A particle in a polyiamond of 29 triangles

·· ▼A ▲B ▼C ▲D ·· ▲E ··
·· ▲F ▼G ▲H ▼I ▲J ▼K ▲L
·· ▼M ▲N ▼O ▲P ▼Q ▲R ▼S
▼T ▲U ▼V ▲W ▼X ·· ▼Y ··
▲Z ▼a ▲b ▼c ·· ·· ·· ··

These equilateral triangles of side 1 are joined along their common edges. Bound the lowest eigenvalue λ₁ of the continuum −∇² with hard walls. Where is the particle?

Bounds are rounded outwards (lower ones down, upper ones up), and the tabulated levels μ are rounded down. Gaps come from the printed bounds.

The area is 29√3/4, so Faber–Krahn gives λ₁ ≥ 1.446. Along the three lattice directions, chord lengths ℓ are at most (5, 4, 4) in H, I, J, O, P and Q; (5, 4, 3) in N and X; (4, 4, 3) in G. Each chord costs at least π²/ℓ², |∇ψ|² is 2/3 of the three squared derivatives' sum, and no triangle, listed or not, has a smaller Σ1/ℓ² than the first, so λ₁ ≥ (2π²/3)(1/25 + 1/16 + 1/16) ≥ 1.085.

Crouzeix–Raviart functions are linear on each triangle and match only at edge midpoints. Their lowest level μ obeys μu = 16u − 4s, where s sums u over the other edges of an edge's two triangles. By Collatz–Wielandt, the largest s/u for any positive u on the 34 inner edges bounds μ from below:

edge | u | s | s/u ≤
AB | 19 | 23 + 42 = 65 | 3.422
BC | 23 | 19 + 42 + 20 = 81 | 3.522
BG | 42 | 19 + 23 + 38 + 69 = 149 | 3.548
CD | 20 | 23 + 48 = 71 | 3.550
DI | 48 | 20 + 78 + 71 = 169 | 3.521
EK | 23 | 54 + 26 = 80 | 3.479
FG | 38 | 42 + 24 + 69 = 135 | 3.553
FM | 24 | 38 + 46 = 84 | 3.500
GH | 69 | 42 + 38 + 78 + 87 = 245 | 3.551
HI | 78 | 48 + 69 + 87 + 71 = 275 | 3.526
HO | 87 | 69 + 78 + 78 + 83 = 308 | 3.541
IJ | 71 | 48 + 78 + 54 + 72 = 252 | 3.550
JK | 54 | 23 + 71 + 72 + 26 = 192 | 3.556
JQ | 72 | 71 + 54 + 75 + 56 = 256 | 3.556
KL | 26 | 23 + 54 + 15 = 92 | 3.539
LS | 15 | 26 + 27 = 53 | 3.534
MN | 46 | 24 + 78 + 61 = 163 | 3.544
NO | 78 | 87 + 46 + 61 + 83 = 277 | 3.552
NV | 61 | 46 + 78 + 44 + 48 = 216 | 3.541
OP | 83 | 87 + 78 + 75 + 55 = 295 | 3.555
PQ | 75 | 72 + 83 + 55 + 56 = 266 | 3.547
PX | 55 | 83 + 75 + 37 = 195 | 3.546
QR | 56 | 72 + 75 + 27 + 24 = 198 | 3.536
RS | 27 | 15 + 56 + 24 = 95 | 3.519
RY | 24 | 56 + 27 = 83 | 3.459
TU | 20 | 44 + 26 = 70 | 3.500
UV | 44 | 61 + 20 + 26 + 48 = 155 | 3.523
Ua | 26 | 20 + 44 + 12 + 15 = 91 | 3.500
VW | 48 | 61 + 44 + 37 + 28 = 170 | 3.542
WX | 37 | 55 + 48 + 28 = 131 | 3.541
Wc | 28 | 48 + 37 + 13 = 98 | 3.500
Za | 12 | 26 + 15 = 41 | 3.417
ab | 15 | 26 + 12 + 13 = 51 | 3.400
bc | 13 | 28 + 15 = 43 | 3.308

So μ ≥ 16 − 4×32/9 = 16/9, from JK and JQ. Liu's bound 1/λ₁ ≤ 1/μ + (0.1893h)² allows for what such functions miss on triangles of side h. With h = 1 it gives λ₁ ≥ 1.671. From above, take a continuous piecewise linear ψ with these values on the lattice with h = 1/2, where dots lie on the wall:

     ·   ·   ·   ·   ·       ·
       ·   3   6   5   ·   ·   ·
         ·   9  12   9   ·   2   ·
       ·   9  16  17  13   8   4   ·
     ·   7  15  20  18  13   8   3   ·
       ·  10  17  18  13   8   4   ·
 ·   ·   ·  11  15  10   ·   2   ·
   ·   2   6  10   8   ·   ·   ·
     ·   3   6   5   ·       ·
   ·   1   3   3   ·
 ·   ·   ·   ·   ·

With Σψ² = 4200 and Σψψ′ = 10798 over neighbouring pairs, λ₁ ≤ 32(12600 − 10798)/(12600 + 10798) ≤ 2.465. On finer meshes, the same two methods give:

h | edges | μ | lower | upper | gap/upper | time
1/2 | 155 | 2.057 | 2.019 | 2.455 | 18% | 8 ms
1/4 | 658 | 2.1519 | 2.141 | 2.304 | 7.1% | 20 ms
1/8 | 2708 | 2.191 | 2.188 | 2.253 | 2.9% | 40 ms
1/16 | 10984 | 2.208 | 2.207 | 2.234 | 1.2% | 0.6 s (also bounding λ₂ to λ₅)

Given λ₂ ≥ 4.19 from the last mesh, Lehmann–Goerisch with 2469 quartic functions narrows this to 2.22003 ≤ λ₁ ≤ 2.22016.

From the largest down, the probabilities in the best trial state, and in brackets those of the Crouzeix–Raviart eigenvector at h = 1 (both uncertified), are O 15.4% (13.0%), H 13.9% (11.6%), P 9.8% (9.9%), I 8.5% (8.4%), N 7.9% (7.4%), Q 7.3% (8.9%), J 7.0% (8.4%), G 6.0% (5.0%), V 4.3% (4.7%), W 3.0% (2.6%), X 2.4% (2.7%), M 2.1% (1.7%) and the other 17 together 12.4% (15.7%).